Closed-form bounds for a C₂₀H₁₄ hydrocarbon with four hexagons in the Hubbard model

The molecule is C₂₀H₁₄, with the SMILES C=CC1=C2C=C3C=CC(=C)C4=C3C(=CC=C4)C2=CC=C1. Its 20 carbons, numbered in that order, have one π orbital each, and the 23 bonds are 1–2–…–10, 11–12–13–14–15–16, 17–18–19–20, 3–20, 4–17, 6–12, 9–11, 11–16 and 13–17. The Hamiltonian is H = −t Σ hᵢⱼ + U Σ nᵢ↑nᵢ↓, where hᵢⱼ = Σσ (c†ᵢσ cⱼσ + h.c.) hops along a bond. Here t = 1 and U = 4, so energies are in units of t.

We bracket E₀, the lowest energy of this finite lattice model with 20 π electrons, from the bond graph and its spectrum. Working figures are rounded, while bounds come from interval arithmetic.

Bounds are rounded outwards (lower ones down, upper ones up), and working figures to the nearest. Gaps and percentages come from the printed bounds, and a percentage after “at least” is rounded down.

The graph is bipartite, with the 10 atoms 1, 3, 5, 7, 9, 12, 14, 16, 17 and 19 on one sublattice and 10 on the other, so by Lieb's theorem the ground state has spin 0. Its adjacency matrix A has no zero eigenvalues, and the eigenvalues are ±x, where y = x² solves y¹⁰ − 23y⁹ + 219y⁸ − … + 25 = 0. So x = 2.5514, 2.1882, 1.7966, 1.6523, 1.4274, 1.1108, 1 (twice), 0.6138 and 0.3100. Dropping the repulsion gives E₀ ≥ −2Σx ≥ −27.302.

At half filling the repulsion equals 2Σ(nᵢ − 1)². Give each atom all of its repulsion and half of each hop. Its d neighbours act as one orbital with hopping √d/2, so that star's lowest energy is 1 − √(1 + d). With two of degree 1, 10 of degree 2 and eight of degree 3, E₀ ≥ −2×0.4143 − 10×0.7321 − 8×1.0000 = −16.1496.

Langer and Mattis's bound splits H − 20 by spin, into two copies of Tσ + Σsᵢ(nᵢσ − ½), where Tσ is one spin's hopping and sᵢ = 2nᵢ,−σ − 1 = ±1 is conserved. With s the diagonal matrix of those signs, each is at least −½tr√(A² + 1 − (As + sA)). Changing sign on one sublattice reverses only the last term, so by concavity it can be dropped:
E₀ ≥ 20 − tr√(A² + 1) ≈ 20 − 2(2.7404 + 2.4059 + 2.0562 + 1.9313 + 1.7428 + 1.4946 + 2×1.4142 + 1.1734 + 1.0469) = −14.8398, and the certified bound is E₀ ≥ −14.840.

Counting closed walks avoids the eigenvalues. From tr A² = 46, Jensen's inequality gives E₀ ≥ 20 − 20√(23/10 + 1) ≥ −16.332. The graph has 23 bonds, 34 two-bond paths, 51 three-bond paths, eight three-armed stars and four 6-cycles, so tr A⁴ = 2×23 + 4×34 = 182 and tr A⁶ = 2×23 + 12×34 + 6×51 + 12×8 + 12×4 = 904. The Gauss rule with these moments of y = x² has nodes at the roots of 127y² − 809y + 705, 1.042 and 5.328, with weights 14.130 and 5.870. It can only overestimate √(y + 1), whose fourth derivative is negative, so E₀ ≥ −14.958, which recovers 92% of the 1.492 that Jensen lost.

For upper bounds, let the two spins fill the negative levels of −A with opposite staggered potentials ±Δ. At Δ = 1.5, with ω = √(x² + Δ²), each eigenvalue ±x contributes −x²/ω to the hopping energy and Δ/ω to the total staggered moment.

x | eigenvalues | ω | x²/ω | Δ/ω
2.5514 | 2 | 2.9597 | 2.1994 | 0.5068
2.1882 | 2 | 2.6530 | 1.8048 | 0.5654
1.7966 | 2 | 2.3405 | 1.3791 | 0.6409
1.6523 | 2 | 2.2316 | 1.2234 | 0.6722
1.4274 | 2 | 2.0706 | 0.9840 | 0.7244
1.1108 | 2 | 1.8665 | 0.6611 | 0.8036
1.0000 | 4 | 1.8028 | 0.5547 | 0.8320
0.6138 | 2 | 1.6207 | 0.2325 | 0.9255
0.3100 | 2 | 1.5317 | 0.0627 | 0.9793

The hopping energy is −19.3128, and the moment per atom is m = 0.74821. Each atom's double occupancy is (1 − mᵢ²)/4, and uneven moments only lower the total, so this spin-density wave's repulsion is at most 20(1 − m²) ≈ 8.8036, and E₀ ≤ −10.509. A self-consistent unrestricted determinant reaches −10.572, with |n↑ − n↓| = 0.88 (10), 0.87 (1), 0.77 (2, 5, 7, 8, 14, 16, 18, 20), 0.76 (15, 19), 0.68 (3, 4, 11, 13, 17) and 0.67 (6, 9, 12) on the atoms in brackets.

A product of singlets puts the six-electron ground state on the hexagons {3, 4, 17, 18, 19, 20} and {11, 12, 13, 14, 15, 16} (at most −3.6687 each) and the two-electron one on 1–2, 5–6, 7–8 and 9–10 (2 − √8 = −0.8284 each). The other seven bonds average to zero, so E₀ ≤ −10.651.

With the product of singlets, −14.840 ≤ E₀ ≤ −10.651, a gap of 39% of that state's binding energy from separate atoms. A matrix-product state of bond dimension 200 reaches −12.831, so at least 52% of that gap is on the upper side. Redoing the closed-form constructions at other U, with Δ retuned (to 0, the free determinant, for U ≤ 1), gives:

U | E₀ ≥ | ≤ spin-density wave | ≤ product of singlets | gap to the best of these
0.5 | −24.963 | −24.801 | −21.612 | 0.65%
1 | −22.923 | −22.301 | −19.448 | 2.8%
2 | −19.565 | −17.305 | −15.763 | 13%
8 | −9.645 | −5.608 | −5.984 | 61%
16 | −5.441 | −2.856 | −3.105 | 75%